Five bosons on Haldane's sphere at 2l = 7 with V₀ repulsion

N = 5 bosons share the 8 orbitals of one Landau level on a sphere, a finite shell with l = 7/2. That is one flux quantum below the value 2l = 2 N − 2 of Laughlin's ν = 1/2 state. With n_m the number of pairs of angular momentum 2l − m (m even), and Haldane's pseudopotentials V_m as coefficients,
H = n₀.
Bound the ground-state energy E.

After allowing for any numerical error, bounds are rounded outwards (lower ones down, upper ones up). Gaps come from the printed numbers.

The 4 numbers n_m ≥ 0 sum to 10. Spread evenly over the pair states they give 4.17, the mean energy of all 792 states. The occupations 10030001 of the L_z orbitals give E ≤ 2.02. An unrestricted condensate (30 ms) gives E ≤ 2.84. The best vector in 49 occupation states (6 ms) gives E ≤ 0.79. Gaps to the best upper bound are given as shares of the 3.38 gained below that mean.

Minimizing ⟨H⟩ over mean n_m, under conditions that every state obeys, bounds E from below. The rank-k density multipole has the square G_k = 5 + 2 Σ R_k(m) n_m ≥ 0, where the 6j symbol in R_k(m) = 8(−1)^m{7/2 7/2 7−m; 7/2 7/2 k} makes it a polynomial in x = (7 − m)(8 − m)/31.5 − 1: R₁ = x, R₂ = (63 x² + 2 x − 21)/40.
The G_k with k ≤ 2 leave the bound at the trivial 0. So does the full linear program, which leaves a gap of 23%.

In all, 0.00 ≤ E ≤ 0.79. The lower bound doesn't even rule out a zero-energy state.

The mean n_m at each optimum, and the structure factor from all the unrounded n_m (uncertified):
m | x | spread evenly | linear program | best trial
0 | 0.78 | 4.17 | 0 | 0.78
2 | −0.05 | 3.06 | 7.35 | 5.77
4 | −0.62 | 1.94 | 1.04 | 2.11
6 | −0.94 | 0.83 | 1.61 | 1.33
G_k/5 for k = 1, …, 7, linear program: 0, 0, 0.73, 2.36, 2.03, 1.36, 1.64.
Best trial: 0.11, 0.41, 1.05, 1.88, 1.81, 1.54, 1.63.

With the same H and other fluxes:
2l | E ≥ | E ≤
5 | 1.05 | 1.87
6 | 0.38 | 1.26
7 | 0.00 | 0.79
8 | 0.00 | 0.01
The cusp E(6) + E(8) − 2E(7) lies between −1.20 and 1.27, which leaves its sign open.